Contact wells on a network of wires

(a) A network has the vertices A, B, C, D, wires of lengths AB = 2, BC = 1, BD = 1 and AC = 2, and two infinite leads at A, one infinite lead at B and one infinite lead at D. A continuous ψ on it has the energy ∫ψ′² − Σgᵢψ(i)², with g = (1/2, 3/2, 1/2, −1) at the vertices. Enclose the lowest energy E₀.
(b) As in (a), with g = (3/2, 3/2, 1/2, −1).
(c) As in (a), with g = (3, 3/2, 1/2, −1).

Bounds are rounded outwards (lower ones down, upper ones up). Gaps and percentages come from the rounded numbers as printed.

(a) At fixed values v on the wells, the least ∫(ψ′² + κ²ψ²) is κv·Mv. A stretch of length L adds coth κL to M's diagonal at both ends and −1/sinh κL between them, and a half-line adds 1. So E₀ ≥ −κ² exactly when κM − diag g ≥ 0, and as no off-diagonal entry is positive it is enough that κ(Mv)ᵢ ≥ gᵢvᵢ for one positive v. Rational e^κ makes M rational.

κ = ln 2 gives (coth, 1/sinh) = (5/3, 4/3) for L = 1 and (17/15, 8/15) for L = 2. With v = (1, 1, 1, 1),
  (16/5) ln 2 ≥ 1/2, as (Mv)₁ = 64/15 − 8/15 − 8/15 = 16/5
  (34/15) ln 2 ≥ 3/2, as (Mv)₂ = −8/15 + 82/15 − 4/3 − 4/3 = 34/15
  (14/15) ln 2 ≥ 1/2, as (Mv)₃ = −8/15 − 4/3 + 14/5 = 14/15
  (4/3) ln 2 ≥ −1, as (Mv)₄ = −4/3 + 8/3 = 4/3
so E₀ ≥ −ln²2 > −0.481.

κ = ln(8/5) gives (coth, 1/sinh) = (89/39, 80/39) for L = 1 and (4721/3471, 3200/3471) for L = 2. With v = (4, 7, 7, 3),
  (6912/1157) ln(8/5) ≥ 2, as (Mv)₁ = 65536/3471 − 22400/3471 − 22400/3471 = 6912/1157
  (84238/3471) ln(8/5) ≥ 21/2, as (Mv)₂ = −12800/3471 + 168238/3471 − 560/39 − 80/13 = 84238/3471
  (8618/1157) ln(8/5) ≥ 7/2, as (Mv)₃ = −12800/3471 − 560/39 + 29498/1157 = 8618/1157
  −(176/39) ln(8/5) ≥ −3, as (Mv)₄ = −560/39 + 128/13 = −176/39
so E₀ ≥ −ln²(8/5) > −0.221.

κ = ln(3/2) gives (coth, 1/sinh) = (13/5, 12/5) for L = 1 and (97/65, 72/65) for L = 2. Then v = (1, 2, 2, 1) has Mv = (36/65, 92/13, 148/65, −6/5), and κv·Mv = (36/65 + 184/13 + 296/65 − 6/5) ln(3/2) < 1/2 + 6 + 2 − 1 = Σgv². So E₀ ≤ −ln²(3/2) < −0.164.

So −0.221 ≤ E₀ ≤ −0.164, a gap of 32% of |E₀|. Numerically (uncertified) E₀ ≈ −0.1788. On the same scale the lower bounds −0.481 and −0.221 miss it by 169% and 24%, and the upper by 8.3%.

(b) κ = ln(7/4) gives (coth, 1/sinh) = (65/33, 56/33) for L = 1 and (2657/2145, 1568/2145) for L = 2. With v = (5, 5, 6, 2),
  (30772/2145) ln(7/4) ≥ 15/2, as (Mv)₁ = 9604/429 − 1568/429 − 3136/715 = 30772/2145
  (5860/429) ln(7/4) ≥ 15/2, as (Mv)₂ = −1568/429 + 13252/429 − 112/11 − 112/33 = 5860/429
  (5084/715) ln(7/4) ≥ 3, as (Mv)₃ = −1568/429 − 280/33 + 13764/715 = 5084/715
  −(28/11) ln(7/4) ≥ −2, as (Mv)₄ = −280/33 + 196/33 = −28/11
so E₀ ≥ −ln²(7/4) > −0.3132.

κ = ln(5/3) gives (coth, 1/sinh) = (17/8, 15/8) for L = 1 and (353/272, 225/272) for L = 2. Then v = (3, 3, 3, 1) has Mv = (150/17, 657/68, 147/68, −5/2), and κv·Mv = (450/17 + 1971/68 + 441/68 − 5/2) ln(5/3) < 27/2 + 27/2 + 9/2 − 1 = Σgv². So E₀ ≤ −ln²(5/3) < −0.2609.

So −0.3132 ≤ E₀ ≤ −0.2609, a gap of 20% of |E₀|. Numerically (uncertified) E₀ ≈ −0.26501. On the same scale the lower bound misses it by 18%, and the upper by 1.6%.

(c) κ = ln(11/5) gives (coth, 1/sinh) = (73/48, 55/48) for L = 1 and (7633/7008, 3025/7008) for L = 2. With v = (9, 3, 4, 1),
  (242363/7008) ln(11/5) ≥ 27, as (Mv)₁ = 43923/1168 − 3025/2336 − 3025/1752 = 242363/7008
  (2531/438) ln(11/5) ≥ 9/2, as (Mv)₂ = −9075/2336 + 35957/2336 − 55/12 − 55/48 = 2531/438
  (7283/2336) ln(11/5) ≥ 2, as (Mv)₃ = −9075/2336 − 55/16 + 6097/584 = 7283/2336
  −(11/12) ln(11/5) ≥ −1, as (Mv)₄ = −55/16 + 121/48 = −11/12
so E₀ ≥ −ln²(11/5) > −0.622.

κ = ln 2 gives (coth, 1/sinh) = (5/3, 4/3) for L = 1 and (17/15, 8/15) for L = 2. Then v = (1, 0, 0, 0) has Mv = (64/15, −8/15, −8/15, 0), and κv·Mv = (64/15) ln 2 < 3 = Σgv². So E₀ ≤ −ln²2 < −0.480.

So −0.622 ≤ E₀ ≤ −0.480, a gap of 24% of |E₀|. Numerically (uncertified) E₀ ≈ −0.6030. On the same scale the lower bound misses it by 3.2%, and the upper by 20%.